Supersymmetric fermions on two squares that share a corner

Spinless fermions may not occupy both ends of a bond, and the bonds are 1–2, 1–3, 2–4, 3–4, 4–5, 4–6, 5–7, 6–7. Pᵢ projects on the states with all neighbours of i empty, and H = Σᵢ λᵢ²Pᵢ + Σ λᵢλⱼ(Pᵢc†ᵢcⱼPⱼ + h.c.), the second sum over bonds. Find the lowest eigenvalue E₀, and the particle numbers N at which it occurs, for
  (a) λ = (1, 1, 1, 1, 1, 1, 1)
  (b) λ = (1, 2, 2, 2, 2, 2, 1)
  (c) λ = (3, 3, 3, 2, 3, 3, 3)

(a) Q = Σ λᵢcᵢPᵢ has Q² = 0 and QQ† + Q†Q = H. So H ≥ 0, and Q pairs every state of positive energy with one of the other parity. Counting configurations by N gives Witten's index 1 − 7 + 13 − 7 + 1 = 1, so E₀ = 0. With kets listing the occupied sites, created in ascending order, Q|i⟩ = λᵢ|∅⟩ and
  Q|14⟩ = −|1⟩ + |4⟩; Q|15⟩ = −|1⟩ + |5⟩; Q|16⟩ = −|1⟩ + |6⟩; Q|17⟩ = −|1⟩ + |7⟩; Q|23⟩ = −|2⟩ + |3⟩; Q|25⟩ = −|2⟩ + |5⟩; Q|26⟩ = −|2⟩ + |6⟩; Q|27⟩ = −|2⟩ + |7⟩; Q|35⟩ = −|3⟩ + |5⟩; Q|36⟩ = −|3⟩ + |6⟩; Q|37⟩ = −|3⟩ + |7⟩; Q|47⟩ = −|4⟩ + |7⟩; Q|56⟩ = −|5⟩ + |6⟩
  Q|147⟩ = |14⟩ − |17⟩ + |47⟩; Q|156⟩ = |15⟩ − |16⟩ + |56⟩; Q|235⟩ = |23⟩ − |25⟩ + |35⟩; Q|236⟩ = |23⟩ − |26⟩ + |36⟩; Q|237⟩ = |23⟩ − |27⟩ + |37⟩; Q|256⟩ = |25⟩ − |26⟩ + |56⟩; Q|356⟩ = |35⟩ − |36⟩ + |56⟩
  Q|2356⟩ = −|235⟩ + |236⟩ − |256⟩ + |356⟩
On N = 1 to 4, Q has the ranks 1, 6, 6, 1, whatever the λ, as rescaling each ket by the product of its λᵢ shows. A sector has as many zero-energy states as configurations, minus the ranks of Q into it and out of it. At N = 2 the number of zero-energy states is 13 − 6 − 6 = 1, namely 4|14⟩ − 6|15⟩ − 6|16⟩ + 8|17⟩ + 3|25⟩ + 3|26⟩ − 6|27⟩ + 3|35⟩ + 3|36⟩ − 6|37⟩ + 4|47⟩. On that state Q gives the coefficients −4 + 6 + 6 − 8 on |1⟩, −3 − 3 + 6 on |2⟩, −3 − 3 + 6 on |3⟩, 4 − 4 on |4⟩, −6 + 3 + 3 on |5⟩, −6 + 3 + 3 on |6⟩, 8 − 6 − 6 + 4 on |7⟩, and Q† gives 4 − 8 + 4 on |147⟩, −6 + 6 on |156⟩, −3 + 3 on |235⟩, −3 + 3 on |236⟩, 6 − 6 on |237⟩, 3 − 3 on |256⟩, 3 − 3 on |356⟩. All these sums vanish. So E₀ = 0, and it occurs only at N = 2.

(b) Now
  Q|14⟩ = −2|1⟩ + |4⟩; Q|15⟩ = −2|1⟩ + |5⟩; Q|16⟩ = −2|1⟩ + |6⟩; Q|17⟩ = −|1⟩ + |7⟩; Q|23⟩ = −2|2⟩ + 2|3⟩; Q|25⟩ = −2|2⟩ + 2|5⟩; Q|26⟩ = −2|2⟩ + 2|6⟩; Q|27⟩ = −|2⟩ + 2|7⟩; Q|35⟩ = −2|3⟩ + 2|5⟩; Q|36⟩ = −2|3⟩ + 2|6⟩; Q|37⟩ = −|3⟩ + 2|7⟩; Q|47⟩ = −|4⟩ + 2|7⟩; Q|56⟩ = −2|5⟩ + 2|6⟩
  Q|147⟩ = |14⟩ − 2|17⟩ + |47⟩; Q|156⟩ = 2|15⟩ − 2|16⟩ + |56⟩; Q|235⟩ = 2|23⟩ − 2|25⟩ + 2|35⟩; Q|236⟩ = 2|23⟩ − 2|26⟩ + 2|36⟩; Q|237⟩ = |23⟩ − 2|27⟩ + 2|37⟩; Q|256⟩ = 2|25⟩ − 2|26⟩ + 2|56⟩; Q|356⟩ = 2|35⟩ − 2|36⟩ + 2|56⟩
  Q|2356⟩ = −2|235⟩ + 2|236⟩ − 2|256⟩ + 2|356⟩
On N = 1 to 4, Q has the ranks 1, 6, 6, 1. At N = 2 the number of zero-energy states is 13 − 6 − 6 = 1, namely 16|14⟩ − 12|15⟩ − 12|16⟩ + 16|17⟩ + 3|25⟩ + 3|26⟩ − 12|27⟩ + 3|35⟩ + 3|36⟩ − 12|37⟩ + 16|47⟩. On that state Q gives the coefficients −32 + 24 + 24 − 16 on |1⟩, −6 − 6 + 12 on |2⟩, −6 − 6 + 12 on |3⟩, 16 − 16 on |4⟩, −12 + 6 + 6 on |5⟩, −12 + 6 + 6 on |6⟩, 16 − 24 − 24 + 32 on |7⟩, and Q† gives 16 − 32 + 16 on |147⟩, −24 + 24 on |156⟩, −6 + 6 on |235⟩, −6 + 6 on |236⟩, 24 − 24 on |237⟩, 6 − 6 on |256⟩, 6 − 6 on |356⟩. All these sums vanish. So E₀ = 0, and it occurs only at N = 2.

(c) Now
  Q|14⟩ = −2|1⟩ + 3|4⟩; Q|15⟩ = −3|1⟩ + 3|5⟩; Q|16⟩ = −3|1⟩ + 3|6⟩; Q|17⟩ = −3|1⟩ + 3|7⟩; Q|23⟩ = −3|2⟩ + 3|3⟩; Q|25⟩ = −3|2⟩ + 3|5⟩; Q|26⟩ = −3|2⟩ + 3|6⟩; Q|27⟩ = −3|2⟩ + 3|7⟩; Q|35⟩ = −3|3⟩ + 3|5⟩; Q|36⟩ = −3|3⟩ + 3|6⟩; Q|37⟩ = −3|3⟩ + 3|7⟩; Q|47⟩ = −3|4⟩ + 2|7⟩; Q|56⟩ = −3|5⟩ + 3|6⟩
  Q|147⟩ = 3|14⟩ − 2|17⟩ + 3|47⟩; Q|156⟩ = 3|15⟩ − 3|16⟩ + 3|56⟩; Q|235⟩ = 3|23⟩ − 3|25⟩ + 3|35⟩; Q|236⟩ = 3|23⟩ − 3|26⟩ + 3|36⟩; Q|237⟩ = 3|23⟩ − 3|27⟩ + 3|37⟩; Q|256⟩ = 3|25⟩ − 3|26⟩ + 3|56⟩; Q|356⟩ = 3|35⟩ − 3|36⟩ + 3|56⟩
  Q|2356⟩ = −3|235⟩ + 3|236⟩ − 3|256⟩ + 3|356⟩
On N = 1 to 4, Q has the ranks 1, 6, 6, 1. At N = 2 the number of zero-energy states is 13 − 6 − 6 = 1, namely 12|14⟩ − 22|15⟩ − 22|16⟩ + 36|17⟩ + 11|25⟩ + 11|26⟩ − 22|27⟩ + 11|35⟩ + 11|36⟩ − 22|37⟩ + 12|47⟩. On that state Q gives the coefficients −24 + 66 + 66 − 108 on |1⟩, −33 − 33 + 66 on |2⟩, −33 − 33 + 66 on |3⟩, 36 − 36 on |4⟩, −66 + 33 + 33 on |5⟩, −66 + 33 + 33 on |6⟩, 108 − 66 − 66 + 24 on |7⟩, and Q† gives 36 − 72 + 36 on |147⟩, −66 + 66 on |156⟩, −33 + 33 on |235⟩, −33 + 33 on |236⟩, 66 − 66 on |237⟩, 33 − 33 on |256⟩, 33 − 33 on |356⟩. All these sums vanish. So E₀ = 0, and it occurs only at N = 2.